Is the CCSD density matrix that of any state? CCl⁺ at 3.1 Å, (8e, 7o)

The bond is stretched from 1.54 to 3.1 Å. H is the Coulomb Hamiltonian of 8 electrons in the 7 natural orbitals of a ¹A₁ CASSCF/cc-pVDZ solution, with 7 inner orbitals (5 a₁, 1 b₁, 1 b₂) kept full. This finite model is defined by its integrals in double precision, and its lower bounds say nothing about the continuum.

Orbitals (C2v labels; main atomic weights):
1 (a₁): σ; C 2s 56%, Cl 3p 42%
2 (a₁): σ*; Cl 3p 52%, C 2s 44%
3 (b₁), 4 (b₂): Cl 3pπ
5 (b₁), 6 (b₂): C 2pπ
7 (a₁): C 2pσ

The determinant Φ with occupations |2222000⟩ lies at −496.3766 hartree. E is H's lowest singlet eigenvalue, in millihartree (mEh) from there, and −E will be called the correlation energy. Which positivity conditions do the CCSD moments break, and does that take the CCSD energy below E?

Energy bounds are rounded outwards (lower ones down, upper ones up), and the Hartree–Fock, MP2, CCSD and CCSD(T) energies towards E. The bounds' gaps, and the percentages that follow, come from the printed numbers.

⟨H⟩ is linear in the one- and two-electron density matrices (the moments), so its minimum under conditions that every state obeys is a lower bound, here certified in interval arithmetic. The minimizing moments are called the optimum. With annihilators a, occupations n = a†a and their total N, ⟨B†B⟩ ≥ 0 for any linear combination B of monomials aa (D), a†a† (Q) or a†a (G). For aaa (T1) or a†aa (T2), the three-electron terms cancel in ⟨B†B + BB†⟩ ≥ 0. The moments are spin-invariant, and obey the sum rules ⟨X(N − 8)⟩ = ⟨XS_z⟩ = 0 for X = 1 or a†a.

Full CI (142 ¹A₁ functions) gives a state Ψ with the leading weights |2212100⟩ 0.260, |2221010⟩ 0.260, |2222000⟩ 0.239, |2211110⟩ 0.066, |2122001⟩ 0.035, |1222001⟩ 0.024. Another singlet lies only about 3.9 mEh higher, so an optimum may resemble a mixture of states more than Ψ. Ψ proves E ≤ −434.21 and is numerically exact, so a lower bound's gap to that is its own slack. MP2, CCSD (iterated from the CISD amplitudes) and CCSD(T) are floating-point values for the same H, on the restricted Hartree–Fock solution that Φ relaxes to. Its HOMO–LUMO gap is 0.26 hartree. In mEh from Φ, it lies at −240.88, MP2 at −339.45, CCSD at −417.41 and CCSD(T) at −417.73. Counted from Hartree–Fock, as is usual, the correlation energy would be only 193.33 mEh, and the shares of −E below would be 2.2 times as large.

The CCSD moments are symmetrized matrix elements between its left (Λ) and right states. They obey the sum rules and give its energy, but since the two states differ, squares need not be positive. Like the optima, they are uncertified. In this selection, n with no arrow counts both spins, and S is an orbital's spin.
rounded mean of | Ψ | CCSD | DQG+T1+T2 | DQG
n₁ | 1.919 | 1.602 | 1.848 | 1.812
n₂ | 1.900 | 1.461 | 1.790 | 1.743
n₃, n₄ | 1.596 | 1.969 | 1.590 | 1.632
n₅, n₆ | 0.430 | 0.076 | 0.437 | 0.418
n₇ | 0.130 | 0.847 | 0.309 | 0.345
a†₇↑a†₇↓a₂↓a₂↑ | −0.084 | −0.040 | −0.069 | −0.111
a†₇↑a†₇↓a₁↓a₁↑ | −0.075 | −0.025 | −0.064 | −0.103
a†₅↑a†₅↓a₁↓a₁↑ | −0.044 | −0.078 | −0.043 | −0.051
S₃·S₅ | −0.265 | −0.022 | −0.253 | −0.204
S₂·S₇ | −0.036 | −0.351 | −0.108 | −0.106

An eigenvalue is the least value of a condition's mean square over B with coefficients of norm 1. For the CCSD moments:
condition | eigenvalue | its operator B
D | −0.00081 | 0.57 a₅↓a₅↑ + 0.57 a₆↓a₆↑ − 0.49 a₇↓a₇↑ + 0.21 a₂↓a₁↑ − 0.21 a₂↑a₁↓ + …
Q | −0.00074 | 0.64 a†₁↑a†₁↓ − 0.43 a†₁↑a†₂↓ + 0.43 a†₁↓a†₂↑ + 0.32 a†₇↑a†₇↓ + 0.20 a†₁↑a†₇↓ + …
G | −0.00096 | 0.47 a†₃↑a₅↑ + 0.47 a†₃↓a₅↓ − 0.47 a†₄↑a₆↑ − 0.47 a†₄↓a₆↓ − 0.10 a†₁↑a₇↑ + …
T1 | −0.00075 | 0.59 a₅↓a₅↑a₃↑ − 0.56 a₇↓a₇↑a₃↑ + 0.37 a₆↓a₆↑a₃↑ + 0.20 a₃↑a₂↓a₁↑ − 0.20 a₃↑a₂↑a₁↓ + …
T2 | −0.0091 | 0.45 a†₂↓a₇↓a₇↑ − 0.37 a†₁↓a₇↓a₇↑ − 0.28 n₇↑a₂↑ − 0.23 n₇↓a₂↑ − 0.23 a†₇↓a₂↓a₂↑ + …

CCSD violates Q, for example on orbitals 1 [σ], 2 [σ*] and 7 [C 2pσ]. Take B₁ = a†₂↑a†₇↑ and B₂ = a†₁↑a†₂↑.
rounded mean of | Ψ | CCSD
B₁†B₁ = (1−n₂↑)(1−n₇↑) = 1 − n₂↑ − n₇↑ + n₂↑n₇↑ | 0.01255 | 0.01504
B₂†B₂ = (1−n₁↑)(1−n₂↑) = 1 − n₁↑ − n₂↑ + n₁↑n₂↑ | 0.00206 | 0.01421
B₁†B₂ = (1 − n₂↑)a†₁↑a₇↑ | 0.00047 | 0.01485
In the last column the cross term's size exceeds the Cauchy–Schwarz limit √(0.01504×0.01421) = 0.01462. For B = B₁ − B₂, ⟨B†B⟩ = 0.01504 + 0.01421 − 2×0.01485 = −0.00045, against 0.01367 in Ψ.

CCSD violates T1, for example on orbitals 1 [σ], 3 [Cl 3pπ], 5 [C 2pπ] and 7 [C 2pσ]. Take B₁ = a₅↑a₃↑a₁↑ and B₂ = a₇↑a₅↑a₃↑ (braces are anticommutators).
rounded mean of | Ψ | CCSD
{B₁†, B₁} = n₁↑n₃↑n₅↑ + (1−n₁↑)(1−n₃↑)(1−n₅↑) = 1 − n₁↑ − n₃↑ − n₅↑ + n₁↑n₃↑ + n₁↑n₅↑ + n₃↑n₅↑ | 0.00636 | 0.00752
{B₂†, B₂} = n₃↑n₅↑n₇↑ + (1−n₃↑)(1−n₅↑)(1−n₇↑) | 0.00112 | 0.00710
{B₁†, B₂} = [n₃↑n₅↑ − (1−n₃↑)(1−n₅↑)]a†₁↑a₇↑ = −(1 − n₃↑ − n₅↑)a†₁↑a₇↑ | 0.00023 | 0.00742
In the last column the cross term's size exceeds the Cauchy–Schwarz limit √(0.00752×0.00710) = 0.00731. For B = B₁ − B₂, ⟨B†B + BB†⟩ = 0.00752 + 0.00710 − 2×0.00742 = −0.00022, against 0.00702 in Ψ.

CCSD violates T2, for example on orbitals 1 [σ], 2 [σ*] and 7 [C 2pσ]. Take B₁ = a†₂↓a₇↑a₂↑ and B₂ = a†₁↓a₇↑a₂↑.
rounded mean of | Ψ | CCSD
{B₁†, B₁} = n₂↑(1−n₂↓)n₇↑ + (1−n₂↑)n₂↓(1−n₇↑) = n₂↓ − n₂↑n₂↓ + n₂↑n₇↑ − n₂↓n₇↑ | 0.01010 | 0.00959
{B₂†, B₂} = (1−n₁↓)n₂↑n₇↑ + n₁↓(1−n₂↑)(1−n₇↑) | 0.01308 | 0.00764
{B₁†, B₂} = −[n₂↑n₇↑ − (1−n₂↑)(1−n₇↑)]a†₁↓a₂↓ = (1 − n₂↑ − n₇↑)a†₁↓a₂↓ | −0.00205 | −0.00864
In the last column the cross term's size exceeds the Cauchy–Schwarz limit √(0.00959×0.00764) = 0.00856. For B = 5B₁ + 6B₂, ⟨B†B + BB†⟩ = 25×0.00959 + 36×0.00764 − 60×0.00864 = −0.00361, against 0.60038 in Ψ.

The lower bounds L are:
conditions | L | gap over −E | seconds
DQ | −1462.27 | 237% | 0.05
DQG | −464.07 | 6.9% | 0.06
DQG+T1 | −461.82 | 6.4% | 0.2
DQG+T1+T2 | −451.60 | 4.0% | 0.7
Each comes with an identity ⟨H⟩ − L = a sum of squares, which holds for any moments that obey the sum rules. Split by condition, the certificates found give, in mEh:
certificate | moments | D | Q | G | T1 | T2 | rounding | ⟨H⟩ − L
DQ | Ψ | 253.08 | 774.97 | – | – | – | 0.01 | 1028.06
DQ | CCSD | 263.43 | 781.43 | – | – | – | 0.00 | 1044.86
DQG | Ψ | 0.08 | 4.43 | 25.33 | – | – | 0.02 | 29.86
DQG | CCSD | 0.28 | 6.60 | 39.77 | – | – | 0.01 | 46.66
DQG+T1 | Ψ | 0.04 | 3.64 | 21.93 | 1.99 | – | 0.01 | 27.61
DQG+T1 | CCSD | 0.21 | 5.64 | 33.09 | 5.46 | – | 0.01 | 44.41
DQG+T1+T2 | Ψ | 0.03 | 0.27 | 3.67 | 0.00 | 13.42 | 0.00 | 17.39
DQG+T1+T2 | CCSD | 0.15 | 0.41 | 3.87 | 0.00 | 29.77 | −0.01 | 34.19

CCSD is at least 16.80 mEh above E (about 3.9% of −E), although no state has its moments. CCSD(T) is at least 16.48 mEh above E (about 3.8% of −E). MP2 is at least 94.76 mEh above E (about 22% of −E).